Delsarte–Yudin bounds for 97 particles on the sphere S² with the Yukawa repulsion exp(−6r)/r

N = 97 classical particles lie on the unit sphere in ℝ³, and r is the chord between two. The energy E sums exp(−6r)/r over all 4656 pairs, and E₀ is its minimum.

Bounds are rounded outwards (lower ones down, upper ones up). Gaps come from the printed bounds, and shares of the gap are rounded so that they add up.

Write exp(−6r)/r as f(t), with t = x·y = 1 − r²/2. The zonal polynomials of S² are P₁ = t, P₂ = (3t² − 1)/2, P₃ = (5t³ − 3t)/2, P₄ = (35t⁴ − 30t² + 3)/8, P₅ = (63t⁵ − 70t³ + 15t)/8, P₆ = (231t⁶ − 315t⁴ + 105t² − 5)/16, … By the addition theorem, each structure factor S_k = 1 + (2/97) Σ_pairs P_k(t) is a sum of squares. For h = Σ c_k P_k,
E = 4704.5 c₀ − 48.5 h(1) + Σ_pairs (f − h) + 48.5 Σ_(k≥1) c_k S_k,
so E₀ ≥ 4704.5 c₀ − 48.5 h(1) if h ≤ f and c₁, c₂, … ≥ 0.

Where should h touch f? The uniform moments are ⟨t^j⟩ = 0, 1/3, 0, 1/5, 0, 1/7, 0, 1/9, 0, … If S₁ to S_m vanished, a particle's 96 partners would have Σ t^j = 97⟨t^j⟩ − 1 = −1, 94/3, −1, 92/5, −1, 90/7, −1, 88/9, −1, … up to j = m. Rule m, the Gauss or Radau quadrature for these sums, puts w partners at each root t of a polynomial. As f's derivatives are nonnegative, its Hermite interpolant there is an h ≤ f. Each has c_k ≥ 0, and proves E₀ ≥ 48.5 Σ w f. The last column is the rule's own 1 + Σ w P_(m+1)(t), which no real configuration can make negative. The table skips some m, and its entries are calculated from the unrounded t and w.
m | polynomial | t (w) | f(t) | lower bound | S_(m+1)
1 | 96t + 1 | −0.010 (96) | 0.0001390 | 0.6 | −47
2 | (t + 1)(285t − 91) | −1 (23.99), 0.319 (72.01) | 3.072×10⁻⁶, 0.0007809 | 2.7 | −52
3 | 279t² + 6t − 91 | −0.582 (47.97), 0.560 (48.03) | 1.303×10⁻⁵, 0.003844 | 8.9 | −36
4 | (t + 1)(455t² − 170t − 91) | −1 (10.66), −0.298 (49.16), 0.671 (36.19) | 3.072×10⁻⁶, 3.933×10⁻⁵, 0.009528 | 16.8 | −38
5 | 440t³ + 15t² − 258t − 3 | −0.777 (26.63), −0.012 (42.62), 0.755 (26.75) | 6.485×10⁻⁶, 0.0001382, 0.02137 | 28.0 | −29
7 | 2835t⁴ + 140t³ − 2370t² − 60t + 231 | −0.863 (16.65), −0.348 (31.22), 0.323 (31.24), 0.839 (16.88) | 4.837×10⁻⁶, 3.201×10⁻⁵, 0.0007979, 0.05859 | 49.2 | −25
12 | degree 7 | −1 (1.94), −0.857 (11.37), −0.548 (18.1), −0.135 (21.26), 0.300 (20.23), 0.672 (15.28), 0.912 (7.82) | 3.072×10⁻⁶, 4.937×10⁻⁶, 1.479×10⁻⁵, 7.866×10⁻⁵, 0.0006970, 0.009558, 0.1933 | 81.22 | −18
16 | degree 9 | −1 (1.13), −0.916 (6.74), …, 0.502 (13.83), 0.754 (10.42), 0.925 (6.06) | 3.072×10⁻⁶, 4.050×10⁻⁶, …, 0.002509, 0.02116, 0.2526 | 86.974 | −6.0
17 | degree 9 | −0.972 (3.43), −0.857 (7.7), …, 0.514 (13.25), 0.757 (10.16), 0.925 (6) | 3.362×10⁻⁶, 4.938×10⁻⁶, …, 0.002732, 0.02193, 0.2545 | 87.094 | 3.7
At m = 18, the rule has a root outside (−1, 1). Rule 17 has S₁₉ = 20, S₂₀ = −3.0, S₂₁ = −7.5, S₂₂ = 2.1, S₂₃ = −1.7.

For an explicit h of degree 5, round the nodes to −0.8, −0.8, 0, 0, 0.8, 0.8 (doubled where h is tangent). Calculated unrounded and shown to 4 decimals (or to one digit where that would give 0), f's divided differences are
order 0: 6×10⁻⁶, 6×10⁻⁶, 0.0001, 0.0001, 0.0356, 0.0356
order 1: 2×10⁻⁵, 0.0002, 0.0007, 0.0443, 0.4262
order 2: 0.0002, 0.0006, 0.0545, 0.4775
order 3: 0.0006, 0.0336, 0.5287
order 4: 0.0207, 0.3094
order 5: 0.1805
h = 6×10⁻⁶ + (2×10⁻⁵)(t + 0.8) + 0.0002(t + 0.8)² + 0.0006(t + 0.8)²t + 0.0207(t + 0.8)²t² + 0.1805(t + 0.8)²t²(t − 0.8)
= 0.0001 + 0.0007t − 0.0781t² − 0.0819t³ + 0.1651t⁴ + 0.1805t⁵
= 0.0071 + 0.0289 P₁ + 0.0423 P₂ + 0.0475 P₃ + 0.0377 P₄ + 0.0229 P₅.
Here f − h = (t + 0.8)²t²(t − 0.8)² f⁽⁶⁾(ξ)/720 ≥ 0, h(1) = 0.1864 and E₀ ≥ 24.

Rule 17 violates S₂₀ ≥ 0. Linear programs go further, with h ≤ f proved in interval arithmetic.
degree | k > 17 held at S_k ≈ 0 | nearest shells t (w) with w ≥ 0.01, uncertified | lower bound | next S_k ≤ −0.002 (k ≤ 44) | seconds
20 | 20 | 0.514 (13.23), 0.757 (10.15), 0.925 (6) | 87.097 | S₂₁ = −10 | 0.06
21 | 20, 21 | 0.517 (13.02), 0.758 (10.09), 0.925 (5.99) | 87.114 | S₂₂ = −8.5 | 0.07
22 | 20, 21, 22 | 0.522 (12.68), 0.759 (10.02), 0.925 (5.98) | 87.132 | S₂₃ = −12 | 0.07
23 | 20, 21, 22, 23 | 0.532 (11.65), 0.76 (9.88), 0.926 (5.97) | 87.159 | S₂₄ = −11 | 0.08
44 | 20, 21, 22, 23, 24, 25, 26, 27, 28, 29, 30, 33, 34, 35, 39, 40, 41, 42, 44 | 0.715 (5.46), 0.784 (5.54), 0.926 (5.85) | 87.309 | – | 0.2

The best of 1000 numerical descents has, numerically, the point group C2, 49 kinds of site and the Delaunay coordinations 5 (×12), 6 (×85), with t from −1 to 0.937. Its verified energy gives 87.309 ≤ E₀ ≤ 87.888. Relative to the upper bound, the gap is 99% at degree 1, 97% at 2, 90% at 3, 81% at 4, 68% at 5, 44% at 7, 7.6% at 12, 1.0% at 16, 0.90% at 17, 0.90% at 20, 0.88% at 21, 0.86% at 22, 0.83% at 23 and 0.66% at 44.

Of the remaining gap of 0.579, Σ (f − h) supplies 43.1% (all shares are uncertified, and from unrounded values). Here the trial's pairs are assigned to the relaxed optimum's nearest shell in t, for the first 7 of 19:
r | partners, relaxed | partners, trial | share of gap
0.384 | 5.85 | 5.92 | 39.8%
0.657 | 5.54 | 5.57 | 2.5%
0.755 | 5.46 | 5.67 | 0.5%
0.980 | 10.0 | 10.02 | 0.3%
1.100 | 4.89 | 5.32 | under 0.1%
1.262 | 9.64 | 6.6 | under 0.1%
1.312 | 3.49 | 6.39 | under 0.1%
The S_k supply 56.9%, with 23.9% from those that the next table leaves out. Forbidding P_k at degree 44 adds the last column to the relative gap. A 0 means zero within the solvers' tolerance.
k | c_k | relaxed S_k | trial S_k | share of gap | loss
1 | 0.0959 | 0 | 1.4×10⁻⁸ | under 0.1% | 99%
2 | 0.142 | 0 | 5.7×10⁻⁵ | 0.1% | 97%
13 | 0.0222 | 0 | 0.033 | 6.1% | 5.7%
14 | 0.0130 | 0 | 0.064 | 7.1% | 3.2%
15 | 0.00673 | 0 | 0.033 | 1.9% | 1.7%
16 | 0.00283 | 0 | 0.25 | 6.0% | 0.49%
17 | 0.000775 | 0 | 1.5 | 9.5% | 0.066%
18 | 0 | 12 | 9.8 | 0% | 0
19 | 0 | 4.0 | 2.1 | 0% | 0
20 | 0.000369 | 0 | 0.75 | 2.3% | 0.088%

No slack term can exceed the gap, so a ground state has every r ≥ 0.19 (by interval bounds on the last f − h; the trial's least is 0.355) and S₁ ≤ 0.579/(48.5c₁) ≤ 0.13, or |Σx| ≤ 3.6.